Raising a lower bound with dressed operators: the out-of-plane π electrons of isocyanic acid

Isocyanic acid (CHNO, SMILES N=C=O). Bond lengths in Å: N–C 1.19; C–O 1.15. We keep 4 electrons in 3 delocalized RHF/cc-pVDZ orbitals, named by their main parts, and freeze the other 18. Filled in the mean field: 1 = p(N) + p(C) + p(O), 2 = p(N) − p(O). Empty: 3 = p(N) − p(C) + p(O).

Let a_p and b_p remove an up and a down electron from orbital p, and E_pq = a_p†a_q + b_p†b_q. Then H = Σ h_pq E_pq + ½ Σ (pq|rs) (E_pq E_rs − δ_qr E_ps) is defined by these rounded integrals, with h_pq = h_qp and (pq|rs) = (qp|rs) = (rs|pq). Any others are set to zero. That can drop small repulsion integrals, apart from their mean field, which we add to h. With that and the rounding, this H is only a model of the active space. Energies are in millihartree.
h11 = −1846, h22 = −1610, h33 = −1312, h12 = 54, h13 = 29, h23 = 58
(11|11) = 502, (11|22) = 423, (11|33) = 476, (22|22) = 472, (22|33) = 445, (33|33) = 533
(12|12) = 153, (13|13) = 101, (23|23) = 109
(11|12) = −81, (11|13) = 2, (11|23) = −69, (22|12) = 26, (22|13) = 40, (22|23) = 37, (33|12) = 13, (33|13) = −48, (33|23) = −10
(12|13) = −42, (12|23) = 110, (13|23) = 6

E₀ is the lowest energy of this finite-basis H for 4 electrons with total spin 0. ⟨H⟩ is linear in the moments γ_pq = ⟨E_pq⟩ and Γ(pq|rs) = ⟨E_pq E_rs⟩ − δ_qr γ_ps, the spin-free one- and two-electron reduced density matrices (RDMs). As H is real, we can take the state to be real, with γ_pq = γ_qp and Γ(pq|rs) = Γ(rs|pq) = Γ(qp|sr). Minimizing ⟨H⟩ over all values of the moments that meet a chosen set of necessary conditions is a semidefinite program, and gives a lower bound (the variational 2-RDM method, or bootstrap).

Our operators are the excitations E_pq, the triplet excitations M_pq = √6 b_p†a_q, the singlet pairs S_pq = b_q a_p + b_p a_q, the triplet pairs T_pq = √6 a_q a_p, the hole pairs S† and T†, and c_p = √2 a_p and c†. The square roots only clear fractions. Averaging a state over all directions of its spin leaves γ and Γ unchanged, so we always do so, for trial states too. Then γ and Γ determine the averages of our operators' products. Normal ordering gives
⟨M_pq†M_rs⟩ = 3δ_pr γ_qs − Γ(qp|rs) − 2Γ(qs|rp)
⟨S_pq†S_rs⟩ = Γ(pr|qs) + Γ(ps|qr)
For holes, add 2δ_pq w_rs + 2δ_rs w_pq − δ_ps w_rq − δ_rq w_ps to each Γ(pq|rs), where w = δ − γ.

The N-representability conditions that we impose are:
- Sum rules, two for the number of electrons and one for the total spin: Σ γ_pp = 4, Σ_r Γ(pq|rr) = 3γ_pq and Σ_r Γ(pr|rq) = 0.
- Box bounds: 0 ≤ γ_pp ≤ 2, 0 ≤ Γ(pp|qq) ≤ 4, and any other γ is within ±1 and Γ within ±2.
- ⟨A†A⟩ ≥ 0 for each single operator A above.
- The square O†O has ⟨O†O⟩ ≥ 0 for every real combination O of the operators in a chosen basis, so that their moment matrix ⟨A†B⟩ is positive semidefinite. It has a block for each type of operator, and the constant 1 counts as type E. Complete blocks give the P (S, T), Q (S†, T†) and G (E, M) conditions. With only two holes, Q alone would already be exact.

This H is small enough to diagonalize, so we do that first. To make a trial state, we take the main kets of the exact lowest state, and optimize and round their amplitudes. This trial state, which we don't normalize, gives an upper bound. In its kets, pq creates the singlet pair a_p†b_q† + a_q†b_p†, and pp creates a_p†b_p†.
ψ = 100|11 22⟩ − 10|11 33⟩ − 7|22 33⟩ − 2|13 22⟩ + |12 33⟩
Its energy is U ≈ −4570.375, and its correlation energy, counted from its first ket, is 18.4. The orbitals hold 1.99, 1.98 and 0.03 electrons. By the gap we mean U minus the lower bound, and by a gain or loss a rise or fall of the lower bound. We also solve with complete blocks beforehand, and use that bound and E₀ to judge our progress and decide when to stop.

We start with these operators in the basis:
Complete blocks: E, T†
The bound is then −4596.33.

The solver's cost grows with the size of the moment matrix, so here we add dressed operators: fixed combinations of up to 8 terms, each of which takes only one row. To find candidates, we take the matrix that each block would have if it were complete, as 1 − θ times its value at the minimizer plus θ times its value in ψ. We search it for small submatrices with a negative eigenvalue, and round the lowest eigenvectors of the most promising. There are three ways to use each: imposing only its own square, adding it to the basis as one operator, so that it can mix with the others in its block, and adding each of its terms separately. Each way includes the one before. At each step we try each candidate as one operator, and keep the one that gains most. Afterwards we compare the three ways for the winner and a random sample of the others. Choices are made before rounding, and ties or very near ties are broken arbitrarily. Gains, losses and computed bounds follow from the rounded gaps, so a very small gain or loss shows as zero. Moments, matrix entries, weights and other diagnostics are each rounded from unrounded values, so they can disagree in the last digits, or show as zero when small. Numbers are computed in floating point unless they are called proved. Proved bounds are rounded outwards, and the windows between them come from the printed numbers, as do percentages. By the minimizer we mean the optimal moments, taken near their analytic centre if they aren't unique.

The dual solution is a certificate: it writes ⟨H⟩ as the bound plus nonnegative terms, such as weighted squares. A term's slack is its value in ψ, so the slacks add up to the gap and show where the bound, or ψ, falls short. In a tight certificate, an operator's square can therefore have a large weight only if the operator nearly annihilates ψ. A certificate's split into squares isn't unique, so squares that we quote in different places can come from different splits. If a square averages to −v at the minimizer, forcing it up to zero should raise the bound by about kv²/2, where k is its stiffness. A new operator often gains more than that, since it allows other squares too. One extra solve gives the stiffness of every square: 1/k = gᵀ(∇²Φ)⁻¹g, where g is the gradient of that average with respect to the independent moments, and Φ = −μ Σ log det is the interior-point solver's barrier, summed over the blocks and scalar inequalities, at the central path's point with μ = gap/200.

Step 1. The gap is 25.95. We try 10 candidates, and show 4.
Slack in each block or other part of the certificate, leaving out any that rounds to zero: box bounds 0.8, single operators 4.9, E 20.3.
θ | O | ⟨O†O⟩ | in ψ | k | kv²/2 | gain from its square | as one operator | as separate terms
0.7 | M23 − 0.1 M32 | −0.23 | 0.001 | 640 | 17 | 10.41 | 10.41 | 11.42
0.7 | S33 + 0.1 S11 + 0.1 S22 | −0.25 | 0.006 | 840 | 26 | 16.25 | 16.25 | 17.74
0.7 | S33 + 0.1 S22 | −0.15 | 0.020 | 1400 | 16 | 10.36 | 10.36 | 11.33
0.7 | S22† + 0.8 S11† + 0.2 S33† | −0.56 | 0.008 | 110 | 17 | 18.83 | 18.83 | 20.86
We keep S22† + 0.8 S11† + 0.2 S33†. To see why S22† and S33† go together, note that S22†|11 33⟩ = S33†|11 22⟩. These kets have amplitudes −10 and 100 in ψ, so they cancel in S22† + 0.1 S33†. Its square averages to 0 in ψ, against 0.039 for S22† alone.

Step 2. The gap is 7.12. We try 12 candidates, and show 6.
Slack by part: single operators 0.6, E 6.0, S† 0.5.
Terms with most slack, taking at most one from each block: the square of E23 + 0.61 E22 + 0.53 E12 − 1.23 + … with weight 217 has 3.5.
The minimizer has Γ(11|11) = 1.962 (1.988 in ψ), Γ(13|13) = −0.22 (−0.14 in ψ; coefficient 101 in ⟨H⟩, counting every term with this moment), γ11 = 1.981, γ33 = 0.07 and Γ(33|33) = 0.04. For O = S11† + 0.1 S33†,
⟨O†O⟩ = [4 − 4γ11 + 2Γ(11|11)] + 0.01[4 − 4γ33 + 2Γ(33|33)] + 0.4Γ(13|13) = 0.000 + 0.038 − 0.088 = −0.050, against 0.0035 in ψ.
θ | O | ⟨O†O⟩ | in ψ | k | kv²/2 | gain from its square | as one operator | as separate terms
0 | M13 − 0.9 M22 | −0.13 | 0.030 | 380 | 3.2 | 1.44 | 1.44 | 1.53
0 | M13 + 0.4 M33 − 0.1 M31 | −0.12 | 0.009 | 450 | 3.2 | 1.94 | 1.94 | 2.18
0.7 | S33 − 0.3 S13 − 0.3 S23 + 0.1 S22 + 0.07 S11 | −0.046 | 0.0038 | 890 | 0.94 | 0.91 | 0.91 | 2.36
0 | S11† + 0.1 S33† | −0.050 | 0.0035 | 1600 | 2.0 | 1.29 | 1.95 | 2.03
0.7 | S12† + S23† − 0.9 S11† + 0.5 S22† | −0.20 | <0.001 | 200 | 4.0 | 4.53 | 4.55 | 6.93
0.7 | S12† + 0.9 S23† | −0.084 | 0.0004 | 1100 | 3.9 | 3.02 | 3.03 | 3.40
We keep S12† + S23† − 0.9 S11† + 0.5 S22†. Since S22† puts an electron into the nearly full p(N) − p(O), it nearly annihilates ψ, and its square averages to only 0.039 there.

Step 3. The gap is 2.574. We try 9 candidates, and show 6.
The minimizer has Γ(33|33) = 0.0128 (0.030 in ψ), Γ(11|11) = 1.99, Γ(12|12) = 0.01, Γ(13|13) = −0.132, Γ(22|22) = 1.98 and Γ(23|23) = −0.159. For O = S33 + 0.1 S22 + 0.07 S11,
⟨O†O⟩ = 2Γ(33|33) + 0.02Γ(22|22) + 0.0098Γ(11|11) + 0.4Γ(23|23) + 0.28Γ(13|13) + 0.028Γ(12|12) = 0.0256 + 0.0396 + 0.0195 − 0.0636 − 0.0370 + 0.0003 = −0.0156, against 0.0016 in ψ.
θ | O | ⟨O†O⟩ | in ψ | k | kv²/2 | gain from its square | as one operator | as separate terms
0 | M23 − 0.8 M12 + 0.7 M11 − 0.7 M21 − 0.4 M22 − 0.1 M32 | −0.10 | 0.005 | 72 | 0.36 | 0.420 | 0.420 | 1.021
0.7 | M23 − 0.8 M12 + 0.7 M11 − 0.6 M21 − 0.1 M32 − 0.02 M31 | −0.083 | 0.0016 | 120 | 0.41 | 0.378 | 0.378 | 0.638
0 | M23 + 0.7 M11 − 0.7 M12 − 0.6 M21 − 0.1 M32 | −0.077 | 0.0048 | 140 | 0.42 | 0.368 | 0.368 | 0.572
0 | S33 − 0.4 S13 + 0.1 S22 + 0.06 S11 | −0.024 | 0.0053 | 3800 | 1.1 | 0.508 | 0.508 | 0.526
0 | S33 + 0.1 S22 + 0.07 S11 | −0.016 | 0.0016 | 7800 | 1.0 | 0.344 | 0.344 | 0.352
0 | S11† + 0.8 S12† + 0.1 S33† | −0.030 | 0.0019 | 340 | 0.15 | 0.149 | 0.376 | 2.384
We keep S33 − 0.4 S13 + 0.1 S22 + 0.06 S11. Note that S33|11 33⟩ = S22|11 22⟩. These kets have amplitudes −10 and 100 in ψ, so they cancel in S33 + 0.1 S22. Its square averages to 0.020 in ψ, against 0.059 for S33 alone.

Step 4. The gap is 2.066. We try 12 candidates, and show 5.
Slack by part: single operators 0.06, E 1.26, S 0.15, S† 0.60.
Terms with most slack: the square of E13 + 0.64 E23 + 0.21 E22 − 0.38 + … with weight 198 has 0.7; the square of S22† + 0.86 S11† + 0.2 S33† − 0.05 S12† + … with weight 76 has 0.6.
The minimizer has Γ(22|23) = −0.010 (0.000 in ψ; coefficient 74 in ⟨H⟩). For A = M23, B = M22 and C = M32,
⟨A†A⟩ = 3γ33 − 2Γ(22|33) − Γ(23|32) = 0.045
⟨A†B⟩ = 3γ23 − 3Γ(22|23) = 0.027, ⟨B†B⟩ = 3γ22 − 3Γ(22|22) = 0.007
⟨A†C⟩ = −3Γ(23|23) = 0.53, ⟨B†C⟩ = −3Γ(22|23) = 0.03, ⟨C†C⟩ = 3γ22 − 2Γ(22|33) − Γ(23|32) = 5.91
So O = A − 0.8B − 0.1C has ⟨O†O⟩ = −0.036, against 0.0008 in ψ.
θ | O | ⟨O†O⟩ | in ψ | k | kv²/2 | gain from its square | as one operator | as separate terms
0 | M23 + 0.7 M33 − 0.6 M22 − 0.4 M12 − 0.4 M21 − 0.1 M32 | −0.10 | 0.001 | 62 | 0.31 | 0.223 | 0.223 | 0.628
0 | M23 − 0.8 M22 − 0.1 M32 | −0.036 | 0.0008 | 460 | 0.30 | 0.201 | 0.201 | 0.213
0 | S33 − 0.9 S23 − 0.6 S13 + 0.1 S22 + 0.05 S11 | −0.040 | 0.013 | 170 | 0.14 | 0.122 | 0.185 | 0.215
0 | S23 + 0.8 S13 − 0.5 S33 | −0.019 | 0.029 | 240 | 0.043 | 0.043 | 0.205 | 0.205
0 | S13† + 0.9 S23† + 0.7 S22† | −0.042 | 0.010 | 330 | 0.29 | 0.197 | 0.704 | 1.731
We keep S13† + 0.9 S23† + 0.7 S22†. Since S23† puts an electron into the nearly full p(N) − p(O), it nearly annihilates ψ, and its square averages to about 0 there.

Step 5. The gap is 1.362. We try 11 candidates, and show 4.
Slack by part: single operators 0.05, E 0.83, S 0.27, S† 0.21.
The minimizer has Γ(12|23) = 0.030 (0.037 in ψ; coefficient 220 in ⟨H⟩) and Γ(13|22) = −0.077 (−0.073 in ψ; coefficient 80 in ⟨H⟩). For A = S12† and B = S23†,
⟨A†A⟩ = 2 − γ11 − γ22 + Γ(11|22) + Γ(12|21) = 0
⟨A†B⟩ = −γ13 + Γ(12|23) + Γ(13|22) = −0.012, ⟨B†B⟩ = 2 − γ22 − γ33 + Γ(22|33) + Γ(23|32) = 0
So O = A + B has ⟨O†O⟩ = −0.024, against 0.0004 in ψ.
θ | O | ⟨O†O⟩ | in ψ | k | kv²/2 | gain from its square | as one operator | as separate terms
0 | M13 − 0.8 M22 − 0.1 M31 | −0.030 | 0.0063 | 720 | 0.32 | 0.296 | 0.296 | 0.417
0.7 | S33 + 0.33 S23 − 0.1 S13 + 0.1 S22 + 0.07 S11 + 0.03 S12 | −0.0067 | 0.0026 | 6100 | 0.14 | 0.165 | 0.241 | 0.358
0 | S12† + S23† | −0.024 | 0.0004 | 1700 | 0.49 | 0.548 | 0.744 | 1.294
0 | S23† + 0.9 S12† − 0.6 S13† | −0.037 | 0.0017 | 830 | 0.57 | 0.637 | 0.896 | 1.312
We keep S23† + 0.9 S12† − 0.6 S13†.

Step 6. The gap is 0.466. We try 12 candidates, and show 4.
The minimizer has γ23 = −0.016 (0.000 in ψ; coefficient 116 in ⟨H⟩). For A = S22†, B = S23† and C = S33†,
⟨A†A⟩ = 4 − 4γ22 + 2Γ(22|22) = 0.033
⟨A†B⟩ = −2γ23 + 2Γ(22|23) = 0.002, ⟨B†B⟩ = 2 − γ22 − γ33 + Γ(22|33) + Γ(23|32) = 0.004
⟨A†C⟩ = 2Γ(23|23) = −0.385, ⟨B†C⟩ = −2γ23 + 2Γ(23|33) = 0.03, ⟨C†C⟩ = 4 − 4γ33 + 2Γ(33|33) = 3.94
So O = A − 0.5B + 0.1C has ⟨O†O⟩ = −0.0086, against 0 in ψ.
θ | O | ⟨O†O⟩ | in ψ | k | kv²/2 | gain from its square | as one operator | as separate terms
0 | M23 + 0.5 M22 − 0.4 M11 − 0.3 M12 − 0.1 M32 | −0.020 | 0.0008 | 4900 | 1.0 | 0.367 | 0.367 | 0.416
0 | S33 + 0.2 S23 + 0.1 S22 + 0.07 S11 + 0.03 S12 | −0.0049 | 0.0013 | 24000 | 0.29 | 0.162 | 0.163 | 0.182
0 | S22† + 0.1 S33† | −0.0050 | 0 | 42000 | 0.53 | 0.238 | 0.399 | 0.416
0 | S22† − 0.5 S23† + 0.1 S33† | −0.0086 | 0 | 24000 | 0.89 | 0.308 | 0.392 | 0.416
We keep S22† + 0.1 S33†.

With 6 dressed operators, the bound is −4570.442 and the gap is 0.067. We stop here, because the gap meets our target of 0.314. We did try 11 more candidates, which would have gained up to 0.017, but we leave them out. The operators' squares alone would leave a gap of 1.804, and their separate terms (10 operators) would leave 0.050.
For comparison, a greedy search with up to 6 plain operators picks these, with the gap after each: S11†, S22† and S33† → 5.09; S12† → 4.36; S23† → 0.190; S13† → 0.050.

Completing every block, which gives all of P, Q and G, would leave a gap of 0.050. Adding the T1 and T2 conditions as well, ⟨O†O + OO†⟩ ≥ 0 for every cubic O, would leave 0.050.

The sum-of-squares certificate for the conditions that we chose, rounded to rational numbers and verified in exact arithmetic, proves E₀ ≥ −4570.442. These are some of its main squares:
weight | operator | slack
241 | E13 + 0.19 E23 − 0.16 E12 + 0.13 E21 + … | 0.007
191 | E12 + 0.65 E23 − 0.64 E21 + 0.36 + … | 0.027
126 | S23† + 0.82 S12† + 0.6 S22† − 0.22 S13† + … | 0.003
97 | S22† + 0.73 S11† − 0.48 S12† − 0.41 S23† + … | 0.012
50 | S11† − 0.6 S12† + 0.58 S22† + 0.44 S13† + … | 0.0005

With the trial state, we have proved −4570.442 ≤ E₀ ≤ −4570.374, a window of 0.068, or 0.37% of ψ's correlation energy. Our earlier diagonalization gave E₀ ≈ −4570.424, so the lower bound is off by 0.018 and the upper by 0.050.